Weighted cluster bounds for the extended Hubbard model on a chain with triangles, hexagons and five sites per cell at n = 1

Spin-½ electrons move on an infinite one-dimensional lattice with sites A, B, C, D and E in each cell. Each cell's bonds, with the far end's cell offset in brackets, are of four types:
  α: A–B, B–D(1)
  β: A–C, C–D
  γ: A–D
  δ: C–E, C–E(1)
Coordination numbers are 3 for A and D, 2 for B and E, and 4 for C.

  H = Σ_bonds [−t T_ij + V q_i q_j] + Σ_sites (U/2) q_i²,

with T_ij = Σ_σ (c†_iσ c_jσ + h.c.) and q_i = n_i − 1. Here t = 1, V = 1 and U = 1. There is n = 1 electron per site, and e is the ground-state energy per site. How well do clusters of 2 to 8 sites bound e from below?

Bounds are rounded outwards (lower ones down, upper ones up), and levels are rounded down unless marked “about”. Unless stated otherwise, gaps and percentages come from the printed numbers.

Single bonds. Sharing each site's terms equally among its bonds writes H as a sum of two-site operators h.
  α, 2 per cell (1 = A, 2 = B): h = −T_12 + q_1 q_2 + (1/6) q_1² + 0.25 q_2². With N = 0 to 4 electrons the lowest levels are 17/12, 5/24 − (1/24)√577 ≥ −0.7926, −7/24 − (1/24)√2353 ≥ −2.3129, 5/24 − (1/24)√577 ≥ −0.7926 and 17/12.
  β, 2 per cell (1 = A, 2 = C): h = −T_12 + q_1 q_2 + (1/6) q_1² + 0.125 q_2². The levels are 31/24, 7/48 − (1/48)√2305 ≥ −0.8544, −2.3853, 7/48 − (1/48)√2305 ≥ −0.8544 and 31/24.
  γ, 1 per cell (1 = A, 2 = D): h = −T_12 + q_1 q_2 + (1/6)(q_1² + q_2²). The levels are 4/3, −5/6, −1/3 − (1/3)√37 ≥ −2.3610, −5/6 and 4/3.
  δ, 2 per cell (1 = C, 2 = E): h = −T_12 + q_1 q_2 + 0.125 q_1² + 0.25 q_2². The levels are 1.375, 0.1875 − 0.0625√257 ≥ −0.8145, −0.3125 − 0.0625√1049 ≥ −2.3368, 0.1875 − 0.0625√257 ≥ −0.8145 and 1.375.
The minima add, so e ≥ [2 × (−2.3129) + 2 × (−2.3853) − 2.361 + 2 × (−2.3368)]/5 = −3.2862.

Upper bounds come from trial states. Uncorrelated sites, filled at random so as to minimize just the on-site terms, have energy 0. A Hartree–Fock state in a doubled cell (densities that differ by up to 0.64 on equivalent sites) gives e ≤ −1.4154. Matrix-product states of bond dimension 16, 40 and 100 give e ≤ −1.3997, −1.4331 and −1.4438. A gap is the distance from a lower bound to −1.4438, relative to the energy 1.4438 gained over the uncorrelated sites.

Anderson's clusters. Averaging a ground state over the lattice's symmetries keeps its energy and gives equivalent terms equal means. The equivalent sites are A ~ D. So if a cluster operator h has the same total coefficient, for each type of term, as one cell of H − μ Σ q_i, then 5e = ⟨h⟩, which is at least the lowest level λ of h over all sectors of particle number and Sᶻ. Each bound has its own best μ, and a cluster's means refer to a mixture of the lowest states of h with the right density. Several clusters (I, II, …) may share h, and then their λ add. In equal sharing, each of them counts once for every symmetric copy that it has per cell. The table gives the lower bound on e when each total is shared equally, and when the shares are optimized. Sites are named by position, so B1 is site B of cell 1.
row | sites | shape | bonds | largest sector | equal weights | optimized | gap | seconds
(a) | A0 C0 D0; A0 B0 C0; A0 C0 E1 | triangle; path; path | 2β 1γ; 1α 1β; 1β 1δ | 9 | −2.4279 | −2.3601 | 63% | 0.2
(b) | A0 C0 D0; A0 B0 D1; C0 C1 E1 | triangle; path; path | 2β 1γ; 2α; 2δ | 9 | −1.9885 | −1.9044 | 32% | 0.1
(c) | A0 B0 C0 D0; A0 C0 D0 E0 | triangle, one dangling site; triangle, one dangling site | 1α 2β 1γ; 2β 1γ 1δ | 36 | −2.3232 | −1.9617 | 36% | 0.2
(d) | A0 B0 C0 D0; C0 E0 C1 E1 | triangle, one dangling site; path | 1α 2β 1γ; 3δ | 36 | −2.0869 | −1.8295 | 27% | 0.2
(e) | A0 B0 C0 D0 E1 | triangle, two dangling sites | 1α 2β 1γ 1δ | 100 | −1.9857 | −1.9558 | 35% | 0.1
(f) | A0 B0 C0 D0 D1 E1 | triangle, three dangling sites | 2α 2β 1γ 1δ | 400 | −1.9474 | −1.8796 | 30% | 0.5
(g) | A0 B0 C0 D0 E0 E1 | triangle, three dangling sites | 1α 2β 1γ 2δ | 400 | −1.7101 | −1.6685 | 16% | 0.5
(h) | A0 B0 C0 D0 C1 D1 E1 | triangle, 6-ring | 2α 3β 1γ 2δ | 1225 | −1.7202 | −1.6654 | 15% | 2
(i) | B0 A1 B1 C1 D1 E1 E2 | triangle, four dangling sites | 2α 2β 1γ 2δ | 1225 | −1.6625 | −1.6625 | 15% | 0.4
(j) | A0 B0 C0 D0 A1 C1 D1 E1 | two triangles, 6-ring | 2α 4β 2γ 2δ | 4900 | −1.6622 | −1.6387 | 13% | 8
(k) | A0 B0 A1 B1 C1 D1 E1 E2 | triangle, five dangling sites | 3α 2β 1γ 2δ | 4900 | −1.5706 | −1.5358 | 6.4% | 9
With equal weights (c), (d) and (h) each lose to some smaller cluster. At equal size, optimized (i) beats (h) and (k) beats (j) despite having fewer bonds.

Number the sites as listed, from 1. Row (b) has bonds β 12 23, γ 13 in I, α 12 23 in II and δ 13 23 in III. Its optimized weights, at μ = 0.76, round to
  h on I = −2(T_12 + T_23)/2 − T_13 + 0.47(q_1² + q_3²)/2 − 0.03 q_2² + 2(q_1 q_2 + q_2 q_3)/2 + q_1 q_3 − 1.15(q_1 + q_3)/2 − 0.39 q_2.
  h on II = −2(T_12 + T_23)/2 + 0.53(q_1² + q_3²)/2 + 0.5 q_2² + 2(q_1 q_2 + q_2 q_3)/2 − 0.37(q_1 + q_3)/2 − 0.76 q_2.
  h on III = −2(T_13 + T_23)/2 + 0.53(q_1² + q_2²)/2 + 0.5 q_3² + 2(q_1 q_3 + q_2 q_3)/2 − 0.37(q_1 + q_2)/2 − 0.76 q_3.
With 0, 1, 2, … electrons the lowest levels are about 4.98, 0.31, −3.607, −3.607, −2.90, −0.76, 1.90 on I; 4.16, 0.13, −2.955, −2.958, −2.960, −0.96, 1.90 on II; 4.16, 0.13, −2.955, −2.958, −2.960, −0.96, 1.90 on III. The proved minima give e ≥ [−3.6075 − 2.9603 − 2.9603]/5 ≥ −1.9057. A separate certificate, not shown, has less rounded coefficients, and its own minima over all particle numbers give −1.9044.

Row (f) has bonds α 12 25, β 13 34, γ 14, δ 36. Its optimized weights, at μ = −0.55, round to
  h = −1.51 T_12 − 0.49 T_25 − 1.18 T_13 − 0.82 T_34 − T_14 − 2 T_36 + 0.56 q_1² + 0.22 q_4² + 0.22 q_5² + 0.5 q_2² + 0.5 q_3² + 0.5 q_6² + 1.36 q_1 q_2 + 0.64 q_2 q_5 + 1.09 q_1 q_3 + 0.91 q_3 q_4 + q_1 q_4 + 2 q_3 q_6 + 0.43 q_1 + 0.31 q_4 + 0.36 q_5 + 0.55 q_2 + 0.55 q_3 + 0.55 q_6.
The levels are about 6.75, 0.62, −4.54, −7.24, −9.20, −9.399, −9.398, −8.69, −7.74, −4.46, −0.47, 5.38, 12.25. The proved minimum gives e ≥ −9.3987/5 ≥ −1.8798. A separate certificate with less rounded coefficients gives −1.8796.

Row (g) has bonds α 12, β 13 34, γ 14, δ 35 36. In its certificate, at μ = −0.04, h is the sum over rows of the coefficient times the average of the operators.
operators | equal share | mean at equal shares (uncertified) | optimized coefficient, rounded
T_ij on β bonds, total −2:
  T_13 | 1/2 | 0.36 | −1.36
  T_34 | 1/2 | 0.94 | −0.64
q_i² on A and D, total 1:
  q_1² | 1/2 | 0.56 | 0.84
  q_4² | 1/2 | 0.77 | 0.16
q_i q_j on β bonds, total 2:
  q_1 q_3 | 1/2 | −0.01 | 1.54
  q_3 q_4 | 1/2 | −0.44 | 0.46
q_i on A and D, total 0.08:
  q_1 | 1/2 | −0.02 | 0.06
  q_4 | 1/2 | −0.04 | 0.02
The terms that leave no choice add −2 T_12 − T_14 − 2(T_35 + T_36)/2 + 0.5 q_2² + 0.5 q_3² + 0.5(q_5² + q_6²)/2 + 2 q_1 q_2 + q_1 q_4 + 2(q_3 q_5 + q_3 q_6)/2 + 0.04 q_2 + 0.04 q_3 + 0.04(q_5 + q_6)/2.
The levels are about 9.30, 2.05, −3.80, −6.38, −8.340, −8.344, −8.343, −8.343, −8.342, −6.05, −3.19, 2.52, 9.70. The proved minimum gives e ≥ −8.3436/5 ≥ −1.6688. A separate certificate with less rounded coefficients gives −1.6685. Equal weights let ⟨T_34⟩ exceed ⟨T_13⟩ by 0.58, and the optimum brings both to about 0.57.

Reweighting (g) gains 0.0416, or 16% of its gap at equal weights. By the unrounded bounds of separate runs, reweighting only T_ij gives 62% of that gain, only q_i q_j gives 8%, only q_i² gives 2% and only q_i gives under 1%. Reweighting all but T_ij gives 57%, all but q_i q_j gives 66%, all but q_i² gives 63% and all but q_i gives 98%.

The gap 0.2247 of (g) splits among the terms of H by the difference of their uncertified means:
term | coefficient per site | mean in the bound | in the best trial state | part of the gap
T_ij on α bonds | −0.4 | 1.739 | 1.202 | 0.215
T_ij on β bonds | −0.4 | 0.568 | 0.722 | −0.062
T_ij on γ bonds | −0.2 | 0.669 | 1.026 | −0.071
T_ij on δ bonds | −0.4 | 1.187 | 1.044 | 0.057
q_i² on E | 0.1 | 0.719 | 0.603 | −0.012
q_i q_j on α bonds | 0.4 | −0.469 | −0.308 | 0.064
q_i q_j on β bonds | 0.4 | −0.141 | −0.092 | 0.020
q_i q_j on γ bonds | 0.2 | −0.121 | −0.231 | −0.022
q_i q_j on δ bonds | 0.4 | −0.416 | −0.320 | 0.038
Three smaller terms, not listed, make up −0.002.

Result: −1.5358 ≤ e ≤ −1.4438, a gap of 6.4%. The lower bound comes from row (k), by a separate certificate that is not shown. The best mean-field energy found, −1.4154, is too high by 0.0284 to 0.1204.